Entropy of a five-state model with exclusions on the square lattice

Each site of the infinite square lattice is in one of the states a, b, c, d, e. Nearest neighbours must form one of the pairs aa, ab, ac, bd, be, in either order. All allowed configurations have weight 1. Bound κ = lim Z^(1/N), where Z sums these weights on a rectangle of N sites with free boundaries. The entropy per site is ln κ.

Bounds are rounded outwards (lower ones down, upper ones up), and the gaps between them come from the printed numbers.

Let λₙ and μₙ be the growth factors of Z per row on an open strip and on a cylinder, with rows of n sites. Building Z column by column instead uses a matrix S that is symmetric, because the weights are mirror symmetric. Rayleigh's principle for S, with half of a strip as trial vector, gives κ^(n−m) ≥ λₙ/λₘ for odd m < n, and tr Sⁿ gives κⁿ ≤ μₙ for even n (Calkin–Wilf).

Each growth factor is the top eigenvalue of a transfer matrix T. Rows equivalent under spatial symmetry or exchanging d with e form one class, as do those joined by a slash, which continue alike. Entry (i, j) sums the weights of all rows of class j that can follow one of class i. Rows that are forbidden, or that nothing can follow, are left out.

Strip of 1, on a, b, c, d: T = [1 1 1 0; 1 0 0 2; 1 0 0 0; 0 1 0 0] has the characteristic factor x³ − 4x − 2, so λ₁ ≈ 2.2143.
Strip of 2, on aa, ab, ac, bd: T = [1 2 2 0; 1 1 1 2; 1 1 1 0; 0 1 0 2] has the characteristic factor x⁴ − 5x³ + 2x² + 8x + 2, so λ₂ ≈ 3.9474. Closing it changes nothing, so μ₂ = λ₂.
Strip of 3, on aaa, aab, aac, aba, abd, aca, bab, bac, bdb, cac, dbd/dbe: T = [1 2 2 1 0 1 1 2 0 1 0; 1 1 1 1 2 1 0 0 0 0 0; 1 1 1 1 0 1 0 0 0 0 0; 1 2 2 0 0 0 1 2 2 1 0; 0 1 0 0 0 0 1 1 2 0 0; 1 2 2 0 0 0 1 2 0 1 0; 1 0 0 1 4 1 0 0 0 0 4; 1 0 0 1 2 1 0 0 0 0 0; 0 0 0 1 4 0 0 0 0 0 4; 1 0 0 1 0 1 0 0 0 0 0; 0 0 0 0 0 0 1 0 2 0 0] maps (37, 24, 20, 33, 15, 28, 27, 18, 18, 14, 9) to (263, 172, 142, 238, 105, 202, 194, 128, 129, 98, 63), so 105/15 ≤ λ₃ ≤ 202/28. Numerically, λ₃ ≈ 7.1319.
Cylinder of 3, on aaa, aab, aac: T = [1 3 3; 1 2 2; 1 2 2] has the characteristic factor x² − 5x − 2, so μ₃ = (5 + √33)/2 ≈ 5.3723.
Strip of 4, on aaaa, aaab, aaac, aaba, aabd, aaca, abab, abac, abdb, acab, acac, baab, baac, babd, bdbd/bdbe, caac, cabd: T = [1 2 2 2 0 2 2 2 0 2 2 1 2 0 0 1 0; 1 1 1 2 2 2 1 1 0 1 1 0 0 2 0 0 2; 1 1 1 2 0 2 1 1 0 1 1 0 0 0 0 0 0; 1 2 2 1 0 1 1 1 2 1 1 1 2 0 0 1 0; 0 1 0 0 0 0 1 0 2 1 0 1 1 0 0 0 0; 1 2 2 1 0 1 1 1 0 1 1 1 2 0 0 1 0; 1 1 1 1 2 1 1 1 2 1 1 0 0 2 4 0 2; 1 1 1 1 0 1 1 1 2 1 1 0 0 0 0 0 0; 0 0 0 1 2 0 1 1 2 0 0 0 0 2 4 0 2; 1 1 1 1 2 1 1 1 0 1 1 0 0 2 0 0 2; 1 1 1 1 0 1 1 1 0 1 1 0 0 0 0 0 0; 1 0 0 2 4 2 0 0 0 0 0 0 0 0 0 0 0; 1 0 0 2 2 2 0 0 0 0 0 0 0 0 0 0 0; 0 1 0 0 0 0 1 0 2 1 0 0 0 2 4 0 0; 0 0 0 0 0 0 1 0 2 0 0 0 0 2 4 0 0; 1 0 0 2 0 2 0 0 0 0 0 0 0 0 0 0 0; 0 1 0 0 0 0 1 0 2 1 0 0 0 0 0 0 0] maps (17, 13, 10, 13, 5, 12, 13, 9, 8, 11, 8, 7, 6, 7, 5, 5, 4) to (219, 163, 131, 169, 66, 153, 174, 122, 103, 138, 106, 87, 77, 87, 63, 67, 53), so 87/7 ≤ λ₄ ≤ 122/9. Numerically, λ₄ ≈ 12.913.
Cylinder of 4, on aaaa, aaab, aaac, abab, abac, abdb, acac, bdbd/bdbe: T = [1 4 4 2 4 0 2 0; 1 3 3 1 2 2 1 0; 1 3 3 1 2 0 1 0; 1 2 2 1 2 4 1 4; 1 2 2 1 2 2 1 0; 0 1 0 1 1 4 0 4; 1 2 2 1 2 0 1 0; 0 0 0 1 0 4 0 4] maps (26, 19, 17, 21, 16, 12, 14, 9) to (304, 225, 201, 249, 189, 140, 165, 105), so 140/12 ≤ μ₄ ≤ 249/21. Numerically, μ₄ ≈ 11.778.

Each eigenvalue lies between a Rayleigh quotient and the largest ratio (Tv)ᵢ/vᵢ of a positive vector (Collatz–Wielandt), and what follows uses those enclosures unrounded, or the exact values. The table takes the best m, and gives the least gap so far in ln κ over the entropy, Δ ≈ 0.60 per site. The time at n = 5 includes finding μ₅.
n | m | κ ≥ | κ ≤ | gap/Δ | time
2 | 1 | 1.7826 | 1.9869 | 18% | <0.01 s
3 | 1 | 1.7946 | – | 17% | <0.01 s
4 | 3 | 1.8105 | 1.8526 | 3.8% | 0.02 s
5 | 3 | 1.8116 | – | 3.7% | 0.05 s
6 | 5 | 1.8138 | 1.8298 | 1.5% | 0.4 s
7 | 5 | 1.8141 | – | 1.4% | 0.5 s
8 | 7 | 1.8148 | 1.8225 | 0.71% | 16 s

Parity matters here: μ₃^(1/3) = 1.751 is below κ. The trial vector may also weight the states a, b, c, d, e along each side of the strip: (5, 4, 4, 3, 3) lifts √(λ₃/λ₁) from 1.7946 to 1.8113, and (1, 1, 2, 2, 0) lifts √(λ₅/λ₃) from 1.8116 to 1.8151.

Altogether 1.8151 ≤ κ ≤ 1.8225, so 0.5961 ≤ ln κ ≤ 0.6003. With activities exp(∓0.2) for state a, μ₈ gives κ ≤ 1.6977 and κ ≤ 2.0853. By convexity, with κ ≥ 1.8151, its share ρ of the sites obeys 0.33 ≤ ρ ≤ 0.70.